Rydberg blockade on a 19-site patch of the triangular lattice, at detuning Δ = 6

19 atoms sit on a triangular grid of spacing 1 (dots are empty):
   .   1   .   .   .   .   .   .
 2   3   4   .   .   .   .   .   .
   .   5   6   7   8   .   .   .
 .   .   .   9  10  11   .   .   .
   .   .   .  12  13  14  15   .
 .   .   .   .   .   .  16  17  18
   .   .   .   .   .   .  19   .
A radius of 1.3 blockades 32 pairs. No such pair may be doubly excited. In units of half the Rabi frequency, H = −Σ σˣᵢ − Δk on the allowed configurations, where k counts excited atoms and Δ = 6. Bound the lowest energy E₀.

Bounds, including those on Hψ/ψ, ⟨k⟩ and the cliques' levels, are rounded outwards (lower ones down, upper ones up) unless marked ≈. Widths come from the printed bounds.

Keeping the blockade only inside the cliques {1,3,4}, {2}, {5,6}, {7,8,10}, {9,12}, {11,13,14}, {15,16,17}, {18}, {19} enlarges the space, which can only lower the energy. Each clique is then a superatom whose drive grows as √size, with lowest level −(6 + √(36 + 4×3))/2 > −6.465, −(6 + √(36 + 4×2))/2 > −6.317 and −(6 + √(36 + 4×1))/2 > −6.163, so E₀ ≥ −4×6.465 − 2×6.317 − 3×6.163 = −56.983.

Off-diagonal elements are ≤ 0, so E₀ ≥ min Hψ/ψ for any ψ > 0 (Barta). The N(k) configurations with k excitations leave at most F(k) atoms free to be excited. Take ψ = 2.7ᵏ. Then Hψ/ψ (last column) is lowest for an excited set that leaves the most free:
k | N | such a set | its free atoms | F | −k/2.7 − 6k − 2.7F ≥
0 | 1 | {} | {1…19} | 19 | −51.3
1 | 19 | {2} | {1,4…19} | 17 | −52.28
2 | 139 | {1,2} | {5…19} | 15 | −53.25
3 | 500 | {1,2,5} | {7…19} | 13 | −54.22
4 | 951 | {1,2,5,18} | {7…16,19} | 11 | −55.19
5 | 993 | {1,2,5,18,19} | {7…15} | 9 | −56.16
6 | 585 | {1,2,5,15,18,19} | {7…13} | 7 | −57.13
7 | 192 | {1,2,5,7,11,12,18} | {15,16,19} | 3 | −52.7
8 | 32 | {1,2,5,7,11,12,15,18} | {19} | 1 | −53.67
9 | 2 | {1,2,5,7,11,12,15,18,19} | {} | 0 | −57.34
So this ψ gives E₀ ≥ −57.34. From above, ψ = 10.4ᵏ weights the rows by N×108.16ᵏ, mostly k = 8 (12.8%) and k = 9 (86.5%). The unrounded weights give ⟨k⟩ ≥ 8.857, so E₀ ≤ −(6 + 2/10.4)⟨k⟩ ≤ −54.84.

Now let ψ be any function of k. Barta gives E₀ ≥ −55.66 if every ratio r(k) = ψ(k+1)/ψ(k) has F(k)r(k) ≤ 55.66 − 6k − k/r(k−1). Rounding each down:
  r(0) = 55.66/19 → 2.929
  r(1) = (55.66 − 6 − 1/2.929)/17 → 2.901
  r(2) = (55.66 − 12 − 2/2.901)/15 → 2.864
  r(3) = (55.66 − 18 − 3/2.864)/13 → 2.816
  r(4) = (55.66 − 24 − 4/2.816)/11 → 2.749
  r(5) = (55.66 − 30 − 5/2.749)/9 → 2.649
  r(6) = (55.66 − 36 − 6/2.649)/7 → 2.484
  r(7) = (55.66 − 42 − 7/2.484)/3 → 3.613
  r(8) = (55.66 − 48 − 8/3.613)/1 → 5.445
and finally 55.66 − 54 − 9/5.445 ≈ 0.0071 ≥ 0. This is a tridiagonal eigenproblem with squared off-diagonals (k+1)F(k) = 19, 34, 45, 52, 55, 54, 49, 24, 9. Rayleigh's upper bound replaces F(k) by its mean (k+1)N(k+1)/N(k), giving 19, 2²×139/19 ≈ 29.3, 3²×500/139 ≈ 32.4, 4²×951/500 ≈ 30.4, 5²×993/951 ≈ 26.1, 6²×585/993 ≈ 21.2, 7²×192/585 ≈ 16.1, 8²×32/192 ≈ 10.7, 9²×2/32 ≈ 5.06.

Or each excited atom brings its own factor:
atoms | neighbours | factor | true occupation ≈
2, 18 | 2: {3} | 6.01 | 0.97
1, 19 | 1: {3,4} | 6.01 | 0.97
5, 15 | 5: {3,4,6} | 5.87 | 0.97
8, 12 | 8: {7,10,11} | 3.14 | 0.49
3, 17 | 3: {1,2,4,5} | 0.16 | <0.0001
4, 16 | 4: {1,3,5,6} | 0.16 | <0.0001
6, 14 | 6: {4,5,7,9} | 0.3 | <0.0001
7, 9, 11, 13 | 7: {6,8,9,10} | 3.13 | 0.49
10 | 10: {7,8,9,11,12,13} | 0.15 | <0.0001
Of the 3414 configurations, none is worse than the first of these three:
  {1,2,6,10,14,18,19} excited, none free: −42 − 4/6.01 − 2/0.3 − 1/0.15 ≥ −55.999
  none excited, all free: −4×6.01 − 4×0.16 − 2×5.87 − 2×0.3 − 4×3.13 − 2×3.14 − 0.15 ≥ −55.970
  {1,2,6,8,12,14,18,19} excited, none free: −48 − 4/6.01 − 2/0.3 − 2/3.14 ≥ −55.970
So E₀ ≥ −55.999, against −57.34 with one factor.

Barta's and Rayleigh's bounds, each optimized separately, with parameters counted after symmetry and widths relative to the 1.46187 that driving provably gains below −54:
  ψ(k), from the two tridiagonal eigenvalues (9 parameters): [−55.6545, −54.8497], 55%
  a factor per excited atom (9 parameters): [−55.9636, −55.3081], 45%
  × a function of k (17 parameters, 0.1 s): [−55.6350, −55.3083], 22%
  × a factor per free atom (24 parameters, 0.4 s): [−55.4707, −55.4206], 3.4%
  × pair factors at distance 2 in the blockade graph (33 parameters, 1 s): [−55.46225, −55.46187], 0.026%
  eigenvector (all 3414 configurations): [−55.46188, −55.46187]

With 33 parameters, the ψ found by minimizing ⟨H⟩ has min Hψ/ψ ≈ −67.70, while Barta's best ψ has ⟨H⟩ ≈ −55.46145.

Eigenvectors also give E₀ ≥ −53.2723 at Δ = 5.75 and −57.6561 at 6.25. By concavity in Δ, the ground state's ⟨k⟩ lies between 4(55.46187 − 53.2723) = 8.75828 and 4(57.6561 − 55.46187) = 8.77692. So a measurement finds one of the 2 maximum independent sets with probability ≥ ⟨k⟩ − 8 ≥ 0.75828 (numerically 0.79).